Raising a lower bound with T1 and T2 operators, a few at a time: 4 electrons in 4 orbitals of methyloxirane with its C2–O bond stretched to 2.00 Å

Methyloxirane (C₃H₆O, SMILES CC1CO1, with its heavy atoms numbered from the left), with its C2–O bond stretched from 1.40 to 2.00 Å. Bond lengths in Å: C2–H8 1.08. We keep 4 electrons in 4 localized RHF/6-31G* orbitals, and freeze the other 28. Filled in the mean field: 1 = σ(C2–H8), 2 = p(C2) + p(O). Empty: 3 = σ*(C2–O), 4 = σ*(C2–H8).

Let a_p and b_p remove an up and a down electron from orbital p, and E_pq = a_p†a_q + b_p†b_q. Then H = Σ h_pq E_pq + ½ Σ (pq|rs) (E_pq E_rs − δ_qr E_ps) is defined by these rounded integrals, with h_pq = h_qp and (pq|rs) = (qp|rs) = (rs|pq). Any others are set to zero. That can drop small repulsion integrals, apart from their mean field, which we add to h. With that and the rounding, this H is only a model of the active space. Energies are in millihartree.
h11 = −1989, h22 = −1583, h33 = −1391, h44 = −1046, h12 = 35, h13 = −50, h14 = −73, h23 = 44, h24 = 7, h34 = −21
(11|11) = 715, (11|22) = 268, (11|33) = 459, (11|44) = 652, (22|22) = 605, (22|33) = 403, (22|44) = 261, (33|33) = 548, (33|44) = 448, (44|44) = 649
(12|12) = 7, (13|13) = 36, (14|14) = 158, (23|23) = 99, (24|24) = 4, (34|34) = 26
(11|13) = 6, (11|14) = 13, (11|23) = −89, (11|24) = −2, (11|34) = 4, (22|12) = −6, (22|13) = 22, (22|14) = 32, (22|23) = 120, (22|24) = −2, (22|34) = 11, (33|12) = −6, (33|13) = 16, (33|14) = 107, (33|23) = −51, (33|24) = −5, (33|34) = 7, (44|13) = 4, (44|14) = −10, (44|23) = −85, (44|24) = −2, (44|34) = 2
(12|13) = −14, (12|24) = 4, (12|34) = −10, (13|23) = 2, (13|24) = −9, (13|34) = 27, (14|23) = −31, (14|34) = −3, (23|24) = 2, (24|34) = −9

E₀ is the lowest energy of this finite-basis H for N↑ = 2 up and N↓ = 2 down electrons. Write u_p = a_p†a_p and d_p = b_p†b_p for the occupations. ⟨H⟩ is linear in the moments, the expectation values of normal-ordered products, which make up the reduced density matrices (RDMs). As H is real, we can take the state to be real, so that a product and its adjoint have the same moment. We also average every state over exchanging up and down, so that ⟨d1⟩ = ⟨u1⟩ and so on. Minimizing ⟨H⟩ over all values of the moments that meet a chosen set of necessary conditions is a semidefinite program, and gives a lower bound (the variational 2-RDM method, or bootstrap).

The N-representability conditions that we impose are:
- Sum rules: ⟨(N↑ − 2)X⟩ = ⟨(N↓ − 2)X⟩ = 0, where X is 1, a_p†a_q or b_p†b_q.
- The square O†O has ⟨O†O⟩ ≥ 0 for every real combination O of the operators in a chosen basis, so that their moment matrix ⟨A†B⟩ is positive semidefinite. It has a block for each way of changing N↑ and N↓, up to exchanging them: a†a (with b†b and 1), a†b, aa, ba, a†a†, a†b†, a and a†. Complete blocks give the P (pair), Q (hole pair) and G (particle–hole) conditions.

For a cubic operator O, the three-body terms cancel in the anticommutator {O†, O} = O†O + OO†, which we take as its square. So ⟨{O†, O}⟩ ≥ 0 is one more condition on the same moments (Erdahl). Cubic operators in the basis get blocks of their own, with entries ⟨{A†, B}⟩. The blocks are a†aa (with b†ba) and b†aa, which if complete give the T2 condition, and aaa and baa, which give T1. As in the T2′ condition, block a†aa can also take linear operators L′ and L″, through ⟨(O + L′)†(O + L′) + (O + L″)(O + L″)†⟩ ≥ 0.

This H is small enough to diagonalize, so we do that first. To make a trial state, we take the main kets of the exact lowest state, and optimize and round their amplitudes. This trial state, which we don't normalize, gives an upper bound. In its kets, pq creates the singlet pair a_p†b_q† + a_q†b_p†, and pp creates a_p†b_p†.
ψ = 500|11 22⟩ − 55|11 33⟩ − 43|22 44⟩ − 23|11 23⟩ + 12|14 23⟩ − 12|22 33⟩ + 6|13 24⟩ + 5|33 44⟩ + 4|14 33⟩ + 3|12 33⟩ − 2|14 22⟩ + 2|23 44⟩
Its energy is U ≈ −4793.533, and its correlation energy, counted from its first ket, is 28. The orbitals hold 1.98, 1.97, 0.03 and 0.02 electrons. By the gap we mean U minus the lower bound, and by a gain or loss a rise or fall of the lower bound. We also use E₀ to judge our progress and decide when to stop.

We start with every linear and quadratic operator in the basis. The bound is then −4794.852.

At each step we look for single operators or small groups that would rule out the current minimizer, and shortlist them, mainly by cheap estimates that use ψ. We try each candidate by solving again, and keep the one that raises the bound most per operator. Those that we show or work through are picked afterwards: the winner, and a sample that favours large gains and violations. Choices are made before rounding, and ties or very near ties are broken arbitrarily. Gains, losses and computed bounds follow from the rounded gaps, so a very small gain or loss shows as zero. Moments, matrix entries, weights and other diagnostics are each rounded from unrounded values, so they can disagree in the last digits, or show as zero when small. Numbers are computed in floating point unless they are called proved. Proved bounds are rounded outwards, and the windows between them come from the printed numbers, as do percentages. By the minimizer we mean the optimal moments, taken near their analytic centre if they aren't unique.

The dual solution is a certificate: it writes ⟨H⟩ as the bound plus nonnegative terms, such as weighted squares. A term's slack is its value in ψ, so the slacks add up to the gap and show where the bound, or ψ, falls short. In a tight certificate, an operator's square can therefore have a large weight only if the operator nearly annihilates ψ. A certificate's split into squares isn't unique, so squares that we quote in different places can come from different splits. If a square averages to −v at the minimizer, forcing it up to zero should raise the bound by about kv²/2, where k is its stiffness. A new operator often gains more than that, since it allows other squares too. One extra solve gives the stiffness of every square: 1/k = gᵀ(∇²Φ)⁻¹g, where g is the gradient of that average with respect to the independent moments, and Φ = −μ Σ log det is the interior-point solver's barrier, summed over the blocks and scalar inequalities, at the central path's point with μ = gap/200.

Step 1. The gap is 1.319. We try 22 candidates, and show 10.
The off-diagonal moments that lower the minimizer's energy most, relative to ψ, are ⟨d2a2†a3⟩ = −0.0475 (−0.0453 in ψ; coefficient 480 in ⟨H⟩, counting every term with this moment), ⟨a1†b1†b4a4⟩ = −0.0883 (−0.0852 in ψ; coefficient 316 in ⟨H⟩), ⟨a2†b2†b3a3⟩ = −0.113 (−0.108 in ψ; coefficient 198 in ⟨H⟩) and ⟨a1†b2†b3a4⟩ = 0.0265 (0.0232 in ψ; coefficient −124 in ⟨H⟩).
add | lowest eigenvector of the enlarged matrix | eigenvalue −v | eigenvector's square in ψ | k | kv²/2 | gain
b1†a4a1, b2†a3a1 | b1†a4a1 + 0.2 b2†a3a1 | −0.00080 | 0.00013 | 400000 | 0.13 | 0.198
b1†a3a2, b3†a2a1 | b1†a3a2 + 0.03 b3†a2a1 | −0.00047 | 0.000017 | 1800000 | 0.20 | 0.293
b2†a4a1 | b2†a4a1 | −0.000090 | 0.00056 | 1100000 | 0.004 | 0.006
b3†a3a2 | b3†a3a2 | −0.000065 | 0.00028 | 2100000 | 0.004 | 0.008
b4†a3a2 | b4†a3a2 | −0.00011 | 0.00060 | 1200000 | 0.007 | 0.010
b1a4a1, b3a4a3 | b1a4a1 + 0.03 b3a4a3 | −0.00047 | 0.000017 | 1800000 | 0.20 | 0.293
b3a4a1, b4a4a2 | b3a4a1 − 0.2 b4a4a2 | −0.00072 | 0.00012 | 460000 | 0.12 | 0.180
b4a4a1 | b4a4a1 | −0.00011 | 0.00060 | 1200000 | 0.007 | 0.010
b1a3a2, b2a4a2 | b1a3a2 − 0.2 b2a4a2 | −0.00080 | 0.00013 | 400000 | 0.13 | 0.198
b2a3a2 | b2a3a2 | −0.000090 | 0.00056 | 1100000 | 0.004 | 0.006
We keep b1†a3a2 and b3†a2a1. To see why b1†a3a2 and b3†a2a1 go together, note that b1†a3a2|22 33⟩ = b3†a2a1|11 22⟩. These kets have amplitudes −12 and 500 in ψ, so they cancel in b1†a3a2 + 0.024 b3†a2a1. Its square averages to 0.0000001 in ψ, against 0.00056 for b1†a3a2 alone. The new certificate has b3†a2a1 in the square of b1†a3a2 + 0.023 b3†a2a1, with weight 987, and its cross terms with b3†a2a1 supply 46 of the coefficient 72 of ⟨a1†b1†b3a3⟩ in ⟨H⟩.

Step 2. The gap is 1.026. We try 26 candidates.
Slack in each block or other part of the certificate, leaving out any that rounds to zero: a†a 0.63, a†b 0.27, aa 0.01, ba 0.05, a†a† 0.01, a†b† 0.06.
Terms with most slack, taking at most one from each block: the square of a1†a2 + b1†b2 + 0.96 a3†a4 + 0.96 b3†b4 + … with weight 19 has 0.30; the square of a1†b1 + 0.47 a4†b4 + 0.36 a1†b4 + 0.24 a2†b3 + … with weight 391 has 0.19.
As a check, we then solve for each operator not yet in block b†aa, with these gains: b1†a2a1 → 0.003; b1†a3a1 → 0.004; b1†a4a1 → 0.360; b1†a4a2 → 0.011; b1†a4a3 → 0.007; b2†a2a1 → 0.009; b2†a3a1 → 0.026; b2†a4a1 → 0.017; b2†a3a2 → 0.002; b2†a4a2 → 0.001; b2†a4a3 → 0.000; b3†a3a1 → 0.009; b3†a4a1 → 0.008; b3†a3a2 → 0.003; b3†a4a2 → 0.001; b3†a4a3 → 0.018; b4†a2a1 → 0.003; b4†a3a1 → 0.001; b4†a4a1 → 0.001; b4†a3a2 → 0.026; b4†a4a2 → 0.000; b4†a4a3 → 0.002.
The best of these is also the best of our candidates. We keep b1†a4a1, which takes two electrons from σ(C2–H8) and σ*(C2–H8) and puts one into σ(C2–H8).

Step 3. The gap is 0.666. We try 26 candidates, and show 7.
Slack by part: a†a 0.32, a†b 0.08, aa 0.06, ba 0.04, a†a† 0.06, a†b† 0.02, b†aa 0.09.
The minimizer has ⟨a1†b3†b4a3⟩ = −0.0014 (−0.0006 in ψ; coefficient 108 in ⟨H⟩). For A = b1†a4a1 and B = b3†a3a1,
⟨{A†, A}⟩ = ⟨u1⟩ + ⟨u1u4⟩ − ⟨u1d1⟩ − ⟨u1d4⟩ = 0.00033
⟨{A†, B}⟩ = −⟨a1†b3†b4a3⟩ = 0.00139, ⟨{B†, B}⟩ = ⟨u3⟩ + ⟨u1u3⟩ − ⟨u1d3⟩ − ⟨u3d3⟩ = 0.0032
So O = A − 0.4B has ⟨{O†, O}⟩ = −0.00027, against 0.00036 in ψ.
Adding b3†a3a1 would give the enlarged matrix the lowest eigenvalue −0.00028, whose eigenvector's square has stiffness 740000, which suggests a gain of 0.029. It gains 0.031.
Other candidates:
add | eigenvector | −v | in ψ | k | kv²/2 | gain
b2†a3a1 | b1†a4a1 + 0.2 b2†a3a1 − 0.09 b1†a3a2 + … | −0.00035 | 0.00013 | 1200000 | 0.074 | 0.128
b2†a4a1 | 0.8 b1†a4a1 + 0.6 b2†a4a1 − 0.2 b1†a3a2 + … | −0.000069 | 0.00019 | 230000 | 0.001 | 0.001
b3†a3a1, b3†a4a2 | 0.8 b3†a3a1 − 0.5 b1†a4a1 − 0.2 b3†a4a2 + 0.2 b1†a3a2 + … | −0.00094 | 0.000059 | 240000 | 0.11 | 0.076
b3†a3a1, b3†a4a2, b4†a4a1 | 0.8 b3†a3a1 − 0.5 b1†a4a1 − 0.3 b4†a4a1 − 0.3 b3†a4a2 + … | −0.0011 | 0.00008 | 230000 | 0.14 | 0.129
b4a4a1 | b4a4a1 | −0.000056 | 0.00060 | 630000 | 0.001 | 0.001
b1a3a2, b2a4a2 | b1a3a2 − 0.2 b2a4a2 | −0.00032 | 0.00012 | 1600000 | 0.082 | 0.128
We keep b2†a3a1, which takes two electrons from σ(C2–H8) and σ*(C2–O) and puts one into p(C2) + p(O). Since b2†a3a1 puts an electron into the nearly full p(C2) + p(O), and its adjoint puts an electron into the nearly full σ(C2–H8), both nearly annihilate ψ, and its square averages to only 0.019 there. The new certificate has b2†a3a1 in the square of b1†a4a1 + 0.13 b2†a3a1 − 0.03 b1†a3a2 + …, with weight 707, and its cross terms with b2†a3a1 supply 4.8 of the coefficient 14 of ⟨a1†b1†b2a2⟩ in ⟨H⟩.

Step 4. The gap is 0.538. We try 28 candidates, and show 11.
(a) The minimizer has ⟨d3a1†a4⟩ = −0.0025 (−0.0018 in ψ; coefficient 428 in ⟨H⟩) and ⟨u3d4⟩ = 0.0019 (0.0009 in ψ). For A = b4†a3a2, B = b1†a3a2 and C = b3†a2a1,
⟨{A†, A}⟩ = ⟨u4⟩ + ⟨u2u3⟩ − ⟨u2d4⟩ − ⟨u3d4⟩ = −0.00001
⟨{A†, B}⟩ = ⟨a1†a4⟩ − ⟨d2a1†a4⟩ − ⟨d3a1†a4⟩ = 0.00010, ⟨{B†, B}⟩ = ⟨u1⟩ − ⟨u1d2⟩ − ⟨u1d3⟩ + ⟨u2u3⟩ = 0.00064
⟨{A†, C}⟩ = ⟨a1†b4†b3a3⟩ = 0, ⟨{B†, C}⟩ = ⟨a1†b1†b3a3⟩ = −0.0249, ⟨{C†, C}⟩ = ⟨u3⟩ + ⟨u1u2⟩ − ⟨u1d3⟩ − ⟨u2d3⟩ = 0.98
So O = A − 0.9B − 0.02C has ⟨{O†, O}⟩ = −0.00018, against 0.00060 in ψ.
Adding b4†a3a2 would give eigenvalue −0.00012 and stiffness 1500000, so we expect 0.011. It gains 0.031.
(b) The minimizer has ⟨u3d4⟩ = 0.0019 (0.0009 in ψ). For A = b4†a3a2, B = b3†a4a2, C = b3†a3a1 and D = b2†a4a3,
⟨{A†, A}⟩ = ⟨u4⟩ + ⟨u2u3⟩ − ⟨u2d4⟩ − ⟨u3d4⟩ = −0.00001
⟨{A†, B}⟩ = −⟨a3†b3†b4a4⟩ = −0.00233, ⟨{B†, B}⟩ = ⟨u3⟩ + ⟨u2u4⟩ − ⟨u2d3⟩ − ⟨u3d4⟩ = 0.0184
⟨{A†, C}⟩ = −⟨a1†b4†b3a2⟩ = −0.0004, ⟨{B†, C}⟩ = ⟨a1†a3†a4a2⟩ = 0.0054, ⟨{C†, C}⟩ = ⟨u3⟩ + ⟨u1u3⟩ − ⟨u1d3⟩ − ⟨u3d3⟩ = 0.003
⟨{A†, D}⟩ = ⟨a2†b2†b4a4⟩ = −0.002, ⟨{B†, D}⟩ = −⟨a2†b2†b3a3⟩ = 0.110, ⟨{C†, D}⟩ = ⟨a1†b2†b3a4⟩ = 0.028, ⟨{D†, D}⟩ = ⟨u2⟩ − ⟨u2d3⟩ − ⟨u2d4⟩ + ⟨u3u4⟩ = 0.97
So O = A + 0.4B − 0.2C − 0.03D has ⟨{O†, O}⟩ = −0.00083, against 0.00027 in ψ.
Adding b2†a4a3, b3†a3a1, b3†a4a2 and b4†a3a2 would give eigenvalue −0.0012 and stiffness 190000, so we expect 0.14. They gain 0.182.
Gains from other candidates: b1†a2a1 → 0.008; b1†a4a2 → 0.034; b2†a2a1 → 0.018; b3†a3a1 and b3†a4a2 → 0.069; b3†a3a1, b3†a4a2 and b4†a4a1 → 0.114; b3†a3a1, b3†a4a2 and b4†a3a2 → 0.107; b3†a4a1 → 0.010; b3†a4a3 → 0.011; b4a3a1 and b1a4a3 → 0.022.
We keep b2†a4a3, b3†a3a1, b3†a4a2 and b4†a3a2. Note that (b3†a4a2)†|11 33⟩ = −(b2†a4a3)†|11 22⟩. These kets have amplitudes −55 and 500 in ψ, so they cancel in the adjoint of b3†a4a2 − 0.11 b2†a4a3. Its square averages to 0.0071 in ψ, against 0.019 for b3†a4a2 alone. The new certificate has b2†a4a3 in the square of b4†a3a2 − 0.62 b1†a3a2 − 0.37 b1†a4a1 + 0.33 b3†a4a2 − 0.03 b2†a4a3 + …, with weight 232, and its cross terms with b2†a4a3 supply 10 of the coefficient 16 of ⟨a1†b4†b2a2⟩ in ⟨H⟩.

Step 5. The gap is 0.356. We try 22 candidates.
Terms with most slack: the square of a1†a4 + b1†b4 + 0.09 a4†a1 + 0.09 b4†b1 + … with weight 476 has 0.07; the square of a2†b3 + 0.45 a1†b1 − 0.39 a1†b4 − 0.32 a2†b2 + … with weight 116 has 0.05.
As a check, we then solve for each operator not yet in block b†aa, with these gains: b1†a2a1 → 0.016; b1†a3a1 → 0.005; b1†a4a2 → 0.021; b1†a4a3 → 0.005; b2†a2a1 → 0.100; b2†a4a1 → 0.004; b2†a3a2 → 0.014; b2†a4a2 → 0.015; b3†a4a1 → 0.008; b3†a3a2 → 0.012; b3†a4a3 → 0.092; b4†a2a1 → 0.001; b4†a3a1 → 0.014; b4†a4a1 → 0.034; b4†a4a2 → 0.010; b4†a4a3 → 0.015.
The best of these is also the best of our candidates. We keep b2†a2a1, which takes two electrons from σ(C2–H8) and p(C2) + p(O) and puts one into p(C2) + p(O). Note that b2†a2a1|11 23⟩ = −b3†a2a1|11 22⟩. These kets have amplitudes −23 and 500 in ψ, so they cancel in b2†a2a1 − 0.046 b3†a2a1. Its square averages to 0.00028 in ψ, against 0.0024 for b2†a2a1 alone. The new certificate has b2†a2a1 in the square of b2†a2a1 − 0.66 b3†a3a1 − 0.42 b4†a3a2 − 0.08 b3†a2a1 + …, with weight 205.

Step 6. The gap is 0.256. We try 23 candidates, and show 10.
Slack by part: a†a 0.117, a†b 0.049, aa 0.012, ba 0.023, a†a† 0.012, a†b† 0.007, b†aa 0.036.
Terms with most slack: the square of a1†a4 + b1†b4 − 0.13 u2 + 0.2 + … with weight 497 has 0.06; the square of a2†b3 − 0.38 a2†b2 − 0.26 a1†b4 − 0.24 a3†b3 + … with weight 247 has 0.05.
(a) The minimizer has ⟨d1a1†a2⟩ = −0.0012 (−0.0006 in ψ; coefficient 0 in ⟨H⟩) and ⟨a1†b3†b4a2⟩ = 0.00252 (0.00229 in ψ; coefficient −40 in ⟨H⟩). For A = b1†a4a1, B = b2†a3a1 and C = b1†a4a2,
⟨{A†, A}⟩ = ⟨u1⟩ + ⟨u1u4⟩ − ⟨u1d1⟩ − ⟨u1d4⟩ = 0.000343
⟨{A†, B}⟩ = −⟨a1†b3†b4a2⟩ = −0.00252, ⟨{B†, B}⟩ = ⟨u2⟩ + ⟨u1u3⟩ − ⟨u1d2⟩ − ⟨u2d3⟩ = 0.0190
⟨{A†, C}⟩ = −⟨d1a1†a2⟩ + ⟨u4a1†a2⟩ = 0.00118, ⟨{B†, C}⟩ = 0, ⟨{C†, C}⟩ = ⟨u1⟩ − ⟨u1d2⟩ − ⟨u1d4⟩ + ⟨u2u4⟩ = 0.021
So O = A + 0.13B − 0.06C has ⟨{O†, O}⟩ = −0.000057, against 0.000041 in ψ.
Adding b1†a4a2 would give eigenvalue −0.000075 and stiffness 7500000, so we expect 0.021. It gains 0.032.
(b) The minimizer has ⟨u3d3⟩ = 0.0131 (0.0126 in ψ) and ⟨u3d4⟩ = 0.00118 (0.00088 in ψ). For A = b3†a4a3, B = b1†a4a1 and C = b2†a4a3,
⟨{A†, A}⟩ = ⟨u3⟩ + ⟨u3u4⟩ − ⟨u3d3⟩ − ⟨u3d4⟩ = 0.00225
⟨{A†, B}⟩ = −⟨a1†b3†b1a3⟩ = 0.00040, ⟨{B†, B}⟩ = ⟨u1⟩ + ⟨u1u4⟩ − ⟨u1d1⟩ − ⟨u1d4⟩ = 0.00034
⟨{A†, C}⟩ = ⟨a2†a3⟩ − ⟨d3a2†a3⟩ − ⟨d4a2†a3⟩ = −0.0455, ⟨{B†, C}⟩ = −⟨a1†b2†b1a3⟩ = −0.0001, ⟨{C†, C}⟩ = ⟨u2⟩ − ⟨u2d3⟩ − ⟨u2d4⟩ + ⟨u3u4⟩ = 0.97
So O = A − 0.8B + 0.05C has ⟨{O†, O}⟩ = −0.00029, against 0.000059 in ψ.
Adding b3†a4a3 would give eigenvalue −0.00031 and stiffness 440000, so we expect 0.021. It gains 0.037.
(c) The minimizer has ⟨u3⟩ = 0.0160 (0.0156 in ψ). For A = b1a4a3 and B = b4a3a1,
⟨{A†, A}⟩ = 1 − ⟨u1⟩ − ⟨u3⟩ − ⟨u4⟩ + ⟨u1d3⟩ + ⟨u1d4⟩ + ⟨u3u4⟩ = 0.00019
⟨{A†, B}⟩ = −⟨a1†b4†b1a4⟩ = −0.00064, ⟨{B†, B}⟩ = 1 − ⟨u1⟩ − ⟨u3⟩ − ⟨u4⟩ + ⟨u1u3⟩ + ⟨u1d4⟩ + ⟨u3d4⟩ = 0.00127
So O = A + 0.5B has ⟨{O†, O}⟩ = −0.00013, against 0.000019 in ψ.
Adding b4a3a1 and b1a4a3 would give eigenvalue −0.00010 and stiffness 1100000, so we expect 0.006. They gain 0.011, though neither helps alone.
Gains from other candidates: b1†a2a1, b1†a3a1 and b3†a3a2 → 0.059; b1†a2a1, b2†a3a2 and b3†a3a2 → 0.072; b1†a3a1 → 0.012; b2†a4a2 → 0.008; b3†a3a2 → 0.011; b4†a3a1 → 0.023; b4†a4a1 → 0.019.
We keep b3†a4a3, which takes two electrons from σ*(C2–O) and σ*(C2–H8) and puts one into σ*(C2–O). Note that (b3†a4a3)†|11 23⟩ = (b2†a4a3)†|11 22⟩. These kets have amplitudes −23 and 500 in ψ, so they cancel in the adjoint of b3†a4a3 + 0.046 b2†a4a3. Its square averages to 0.00028 in ψ, against 0.0024 for b3†a4a3 alone. The new certificate has b3†a4a3 in the square of b1†a3a2 − 0.68 b3†a4a3 + 0.36 b2†a2a1 − 0.35 b3†a3a1 − 0.04 b2†a4a3 + …, with weight 291, and its cross terms with b3†a4a3 supply 140 of the coefficient 428 of ⟨d3a1†a4⟩ in ⟨H⟩.

Step 7. The gap is 0.219. We try 23 candidates, and show 7.
(a) The minimizer has ⟨u3⟩ = 0.0159 (0.0156 in ψ) and ⟨d3a1†a2⟩ = −0.0013 (−0.0008 in ψ; coefficient −24 in ⟨H⟩). For A = b1a3a2, B = b2a3a2 and C = b2a4a2,
⟨{A†, A}⟩ = 1 − ⟨u1⟩ − ⟨u2⟩ − ⟨u3⟩ + ⟨u1d2⟩ + ⟨u1d3⟩ + ⟨u2u3⟩ = 0.00033
⟨{A†, B}⟩ = −⟨a1†a2⟩ + ⟨d2a1†a2⟩ + ⟨d3a1†a2⟩ = −0.00024, ⟨{B†, B}⟩ = 1 − 2⟨u2⟩ − ⟨u3⟩ + ⟨u2u3⟩ + ⟨u2d2⟩ + ⟨u2d3⟩ = 0.00045
⟨{A†, C}⟩ = ⟨a1†b3†b4a2⟩ = 0.00249, ⟨{B†, C}⟩ = −⟨a3†a4⟩ + ⟨u2a3†a4⟩ + ⟨d2a3†a4⟩ = −0.0001, ⟨{C†, C}⟩ = 1 − 2⟨u2⟩ − ⟨u4⟩ + ⟨u2u4⟩ + ⟨u2d2⟩ + ⟨u2d4⟩ = 0.019
So O = A + 0.4B − 0.1C has ⟨{O†, O}⟩ = −0.000090, against 0.000026 in ψ.
Adding b1a3a2, b2a3a2 and b2a4a2 would give eigenvalue −0.000081 and stiffness 2100000, so we expect 0.007. They gain 0.015, though none of them helps alone.
(b) The minimizer has ⟨a1†a2⟩ = −0.0016 (−0.0008 in ψ; coefficient 140 in ⟨H⟩). For A = b1†a4a1, B = b2†a4a1 and C = b2†a3a1,
⟨{A†, A}⟩ = ⟨u1⟩ + ⟨u1u4⟩ − ⟨u1d1⟩ − ⟨u1d4⟩ = 0.00033
⟨{A†, B}⟩ = ⟨a1†a2⟩ − ⟨d1a1†a2⟩ − ⟨d4a1†a2⟩ = −0.00024, ⟨{B†, B}⟩ = ⟨u2⟩ + ⟨u1u4⟩ − ⟨u1d2⟩ − ⟨u2d4⟩ = 0.00045
⟨{A†, C}⟩ = −⟨a1†b3†b4a2⟩ = −0.00249, ⟨{B†, C}⟩ = ⟨u1a3†a4⟩ − ⟨d2a3†a4⟩ = 0.0001, ⟨{C†, C}⟩ = ⟨u2⟩ + ⟨u1u3⟩ − ⟨u1d2⟩ − ⟨u2d3⟩ = 0.019
So O = A + 0.4B + 0.1C has ⟨{O†, O}⟩ = −0.000090, against 0.000026 in ψ.
Adding b2†a4a1 would give eigenvalue −0.00012 and stiffness 700000, so we expect 0.005. It gains 0.023.
Gains from other candidates: b1†a4a2 → 0.028; b3†a4a1 → 0.007; b3†a3a2 → 0.015; b4†a3a1 → 0.023; b3a4a1 and b4a4a2 → 0.001.
We keep b1†a4a2, which takes two electrons from p(C2) + p(O) and σ*(C2–H8) and puts one into σ(C2–H8).

Step 8. The gap is 0.191. We try 22 candidates, and show 7.
Slack by part: a†a 0.084, a†b 0.034, aa 0.002, ba 0.035, a†a† 0.002, a†b† 0.009, b†aa 0.025.
add | eigenvector | −v | in ψ | k | kv²/2 | gain
b2†a3a2, b3†a3a2 | 0.6 b2†a3a2 − 0.5 b3†a3a2 + 0.5 b1†a3a2 + 0.2 b4†a3a2 + … | −0.00023 | 0.000042 | 510000 | 0.013 | 0.047
b3†a4a1 | 0.6 b1†a4a1 + 0.5 b3†a4a1 − 0.4 b3†a4a3 + 0.3 b3†a3a1 + … | −0.00018 | 0.00010 | 180000 | 0.003 | 0.007
b3†a3a2 | 0.8 b1†a3a2 − 0.5 b3†a3a2 + 0.3 b4†a3a2 − 0.2 b3†a4a3 + … | −0.00014 | 0.000052 | 390000 | 0.004 | 0.007
b3†a3a2, b4†a3a1, b4†a4a2 | 0.6 b3†a3a2 − 0.6 b1†a3a2 − 0.5 b4†a4a2 + 0.2 b4†a3a1 + … | −0.00030 | 0.000033 | 250000 | 0.011 | 0.039
b3†a3a2, b4†a3a1, b4†a4a3 | 0.7 b3†a3a2 − 0.5 b1†a3a2 − 0.5 b4†a4a3 + 0.2 b3†a3a1 + … | −0.00032 | 0.000017 | 300000 | 0.015 | 0.044
b4†a2a1 | 0.9 b1†a4a1 + 0.3 b2†a2a1 − 0.2 b1†a3a2 − 0.01 b4†a2a1 + … | −0.000062 | 0.000029 | 9300000 | 0.018 | 0.025
b4a2a1, b3a4a1, b4a4a2 | 0.8 b3a4a1 − 0.6 b4a2a1 − 0.1 b4a4a2 | −0.00015 | 0.000053 | 360000 | 0.004 | 0.004
We keep b4†a2a1, which takes two electrons from σ(C2–H8) and p(C2) + p(O) and puts one into σ*(C2–H8).

Step 9. The gap is 0.166. We try 22 candidates, and show 8.
Terms with most slack: the square of a1†a4 + b1†b4 − 0.14 a2†a3 + 0.22 + … with weight 494 has 0.063; the square of a2†b3 − 0.37 a2†b2 − 0.33 a1†b4 + 0.21 a1†b3 + … with weight 242 has 0.027.
(a) The minimizer has ⟨d1a1†a3⟩ = 0.0024 (0.0003 in ψ; coefficient 24 in ⟨H⟩). For A = b3†a4a3, B = b1†a4a1, C = b3†a4a1 and D = b2†a4a3,
⟨{A†, A}⟩ = ⟨u3⟩ + ⟨u3u4⟩ − ⟨u3d3⟩ − ⟨u3d4⟩ = 0.00235
⟨{A†, B}⟩ = −⟨a1†b3†b1a3⟩ = 0.00025, ⟨{B†, B}⟩ = ⟨u1⟩ + ⟨u1u4⟩ − ⟨u1d1⟩ − ⟨u1d4⟩ = 0.00032
⟨{A†, C}⟩ = ⟨u4a1†a3⟩ − ⟨d3a1†a3⟩ = 0.00001, ⟨{B†, C}⟩ = ⟨a1†a3⟩ − ⟨d1a1†a3⟩ − ⟨d4a1†a3⟩ = −0.00027, ⟨{C†, C}⟩ = ⟨u3⟩ + ⟨u1u4⟩ − ⟨u1d3⟩ − ⟨u3d4⟩ = 0.00051
⟨{A†, D}⟩ = ⟨a2†a3⟩ − ⟨d3a2†a3⟩ − ⟨d4a2†a3⟩ = −0.0452, ⟨{B†, D}⟩ = −⟨a1†b2†b1a3⟩ = −0.0002, ⟨{C†, D}⟩ = −⟨a1†b2†b3a3⟩ = 0.0072, ⟨{D†, D}⟩ = ⟨u2⟩ − ⟨u2d3⟩ − ⟨u2d4⟩ + ⟨u3u4⟩ = 0.97
So O = A − 0.8B − 0.8C + 0.05D has ⟨{O†, O}⟩ = −0.00054, against 0.00040 in ψ.
Adding b3†a4a1 would give eigenvalue −0.00034 and stiffness 170000, so we expect 0.010. It gains 0.015.
(b) For A = b3a4a1, B = b4a2a1 and C = b4a4a2,
⟨{A†, A}⟩ = 1 − ⟨u1⟩ − ⟨u3⟩ − ⟨u4⟩ + ⟨u1u4⟩ + ⟨u1d3⟩ + ⟨u3d4⟩ = 0.00032
⟨{A†, B}⟩ = ⟨a2†b4†b3a4⟩ = 0.00005, ⟨{B†, B}⟩ = 1 − ⟨u1⟩ − ⟨u2⟩ − ⟨u4⟩ + ⟨u1u2⟩ + ⟨u1d4⟩ + ⟨u2d4⟩ = 0.00032
⟨{A†, C}⟩ = ⟨a1†b3†b4a2⟩ = 0.0023, ⟨{B†, C}⟩ = ⟨a1†a4⟩ − ⟨u2a1†a4⟩ − ⟨d4a1†a4⟩ = −0.0021, ⟨{C†, C}⟩ = 1 − ⟨u2⟩ − 2⟨u4⟩ + ⟨u2u4⟩ + ⟨u2d4⟩ + ⟨u4d4⟩ = 0.021
So O = A − 0.9B − 0.2C has ⟨{O†, O}⟩ = −0.00035, against 0.00011 in ψ.
Adding b4a2a1, b3a4a1 and b4a4a2 would give eigenvalue −0.00018 and stiffness 400000, so we expect 0.006. They gain 0.006, though none of them helps alone.
Gains from other candidates: b1†a2a1 → 0.011; b2†a4a1 → 0.004; b2†a4a2 → 0.013; b4†a3a1 → 0.007; b4†a4a1 → 0.008; b4†a4a2 → 0.006.
We keep b3†a4a1, which takes two electrons from σ(C2–H8) and σ*(C2–H8) and puts one into σ*(C2–O). Since b3†a4a1 takes an electron from the nearly empty σ*(C2–H8), and its adjoint puts an electron into the nearly full σ(C2–H8), both nearly annihilate ψ, and its square averages to only 0.0006 there. The new certificate has b3†a4a1 in the square of b1†a3a2 + 0.32 b1†a4a1 + 0.18 b3†a3a1 − 0.15 b3†a4a3 + 0.06 b3†a4a1 + …, with weight 803, and its cross terms with b3†a4a1 supply 15 of the coefficient 64 of ⟨d3a1†a3⟩ in ⟨H⟩.

Step 10. The gap is 0.151. We try 22 candidates, and show 6.
add | eigenvector | −v | in ψ | k | kv²/2 | gain
b1†a4a3 | 0.9 b3†a4a1 − 0.3 b3†a4a3 + 0.3 b2†a2a1 − 0.02 b1†a4a3 + … | −0.000065 | 0.0000065 | 1500000 | 0.003 | 0.011
b2†a3a2, b3†a3a2, b4†a3a1, b4†a4a2, b4†a4a3 | 0.5 b4†a4a2 + 0.5 b2†a3a2 − 0.5 b3†a3a2 + 0.4 b4†a4a3 + … | −0.00044 | 0.000008 | 230000 | 0.022 | 0.066
b2†a3a2, b3†a3a2, b4†a4a2 | 0.7 b2†a3a2 + 0.5 b4†a3a2 − 0.3 b3†a3a2 + 0.2 b4†a4a2 + … | −0.00025 | 0.000034 | 240000 | 0.008 | 0.031
b2†a3a2, b4†a4a2 | 0.7 b2†a3a2 + 0.6 b4†a3a2 + 0.3 b4†a4a2 − 0.1 b2†a2a1 + … | −0.00023 | 0.000025 | 200000 | 0.005 | 0.018
b4†a4a1 | 0.6 b3†a3a1 − 0.6 b4†a4a1 − 0.3 b2†a2a1 − 0.3 b1†a4a1 + … | −0.000051 | 0.0000025 | 380000 | <0.001 | 0.005
b4a2a1, b4a3a1, b3a4a1, b4a4a2 | 0.7 b4a2a1 − 0.5 b3a4a1 − 0.5 b4a3a1 + 0.2 b4a4a2 | −0.00030 | 0.000030 | 260000 | 0.012 | 0.015
We keep b2†a3a2, b3†a3a2, b4†a3a1, b4†a4a2 and b4†a4a3. The new certificate has b4†a3a1 in the square of b4†a4a2 − 0.24 b4†a3a1 + 0.21 b4†a4a3 + 0.2 b2†a3a2 + …, with weight 610, and its cross terms with b4†a3a1 supply 63 of the coefficient 320 of ⟨u3a1†a4⟩ in ⟨H⟩.

With 18 operators added, the bound is −4793.618 and the gap is 0.085. We stop here, because little is left to gain in this way.

To judge what completing one block would gain, we can add up kv²/2 over the negative eigenvectors that it would have at the last minimizer:
block | lowest eigenvalue | Σ kv²/2 | gain
a†aa | −0.00058 | 0.075 | 0.061
b†aa | −0.000076 | 0.008 | 0.013
aaa | 0 | 0 | 0.000
baa | −0.000076 | 0.008 | 0.013
Completing every cubic block would leave a gap of 0.024.

To see which of the first 9 choices still matter, we take each out of the final basis in turn:
operators | gain when added | loss if removed now
b1†a3a2, b3†a2a1 | 0.293 | 0.081
b1†a4a1 | 0.360 | 0.010
b2†a3a1 | 0.128 | 0.005
b2†a4a3, b3†a3a1, b3†a4a2, b4†a3a2 | 0.182 | 0.167
b2†a2a1 | 0.100 | 0.012
b3†a4a3 | 0.037 | 0.005
b1†a4a2 | 0.028 | 0.019
b4†a2a1 | 0.025 | 0.012
b3†a4a1 | 0.015 | 0.006

Call an orbital full if it holds over 1.5 electrons in ψ, empty if under 0.5, and otherwise half-full. This is what the bound loses when a whole class of operators is taken out of the basis, leaving aside the constant and any linear operators:
takes electrons from | puts them into | operators | loss
empty, full | full | 5 | 0.325
full, full | full | 1 | 0.012
empty, empty | full | 1 | 0.025
full, full | empty | 2 | 0.068
empty, full | empty | 7 | 0.339
empty, empty | empty | 2 | 0.023

A cheaper search takes the candidate with the highest score per operator at each step, without trying the others. Let −v be the lowest eigenvalue that the candidate's block would have at the minimizer, and s the average in ψ of that eigenvector's square. From the same start, each score picks up to 13 operators, and stops sooner if it finds no candidate that fits. These are its picks, and the gap after each:
By the violation v: b1†a4a1 and b2†a3a1 → 1.121; b1†a3a2, b3†a3a1 and b3†a4a2 → 0.693; b3†a2a1 → 0.469; b4†a4a1 → 0.424; b2†a2a1 → 0.390; b4†a3a2 → 0.331; b2†a4a3 → 0.237; b3†a4a3 → 0.207; b3†a3a2 → 0.194; b4†a3a1 → 0.163.
By the relative violation v/(v + s): b1†a3a2 and b3†a2a1 → 1.026; b1†a4a1 → 0.666; b2†a3a1 → 0.538; b2†a2a1 → 0.520; b4†a4a1 → 0.514; b1†a4a2 → 0.480; b2†a4a1 → 0.459; b3†a3a1 → 0.439; b3†a4a2 → 0.343; b2†a3a2 → 0.322; b3†a3a2 → 0.301; b1†a2a1 → 0.225.
By their product v²/(v + s): b1†a4a1 and b2†a3a1 → 1.121; b1†a4a2, b4†a3a1 and b4†a4a2 → 0.895; b3†a3a2 → 0.848; b1†a2a1 → 0.680; b2†a3a2 → 0.563; b1†a3a2 → 0.427; b1†a3a1 → 0.387; b3†a2a1 → 0.194; b2†a2a1 and b3†a4a2 → 0.154.
By the estimate kv²/2, capped at gap × v/(v + s): b1†a4a1, b1†a3a2, b3†a3a1 and b3†a4a2 → 0.857; b2†a3a1 → 0.693; b3†a2a1 → 0.469; b4a3a1 and b1a4a3 → 0.388; b2†a2a1 → 0.351; b3a4a1 → 0.326; b4†a3a2 → 0.283; b2†a4a3 → 0.233; b1†a4a2 → 0.212.
The search above left 0.151 after 13 operators.

The sum-of-squares certificate for the conditions that we chose, rounded to rational numbers and verified in exact arithmetic, proves E₀ ≥ −4793.618. These are some of its main squares:
weight | operator | slack
605 | a2†b2† + 0.16 a2†b3† + 0.16 a3†b2† + 0.1 a3†b3† + … | 0.005
713 | b4†a4a2 − 0.23 b2†a2a1 − 0.21 b4†a3a1 + 0.12 b1†a4a2 + … | 0.007
649 | b1†a3a2 + 0.32 b3†a4a3 + 0.29 b4†a4a3 − 0.21 b4†a3a2 + … | 0.004
456 | b4†a3a2 − 0.52 b2†a2a1 + 0.47 b1†a4a1 + 0.22 b3†a4a1 + … | 0.003
405 | b4†a4a3 − 0.24 b3†a4a3 − 0.11 b1†a4a2 + 0.11 b1†a4a1 + … | 0.002
148 | b1†a4a1 + 0.57 b2†a2a1 − 0.53 b3†a3a1 + 0.41 b2†a3a2 + … | 0.001
Note that a2†b2†|11 33⟩ = a3†b3†|11 22⟩. These kets have amplitudes −55 and 500 in ψ, so they cancel in a2†b2† + 0.11 a3†b3†. Its square averages to 0.00011 in ψ, against 0.012 for a2†b2† alone.

With the trial state, we have proved −4793.618 ≤ E₀ ≤ −4793.532, a window of 0.086, or 0.31% of ψ's correlation energy. Our earlier diagonalization gave E₀ ≈ −4793.557, so the lower bound is off by 0.061 and the upper by 0.025.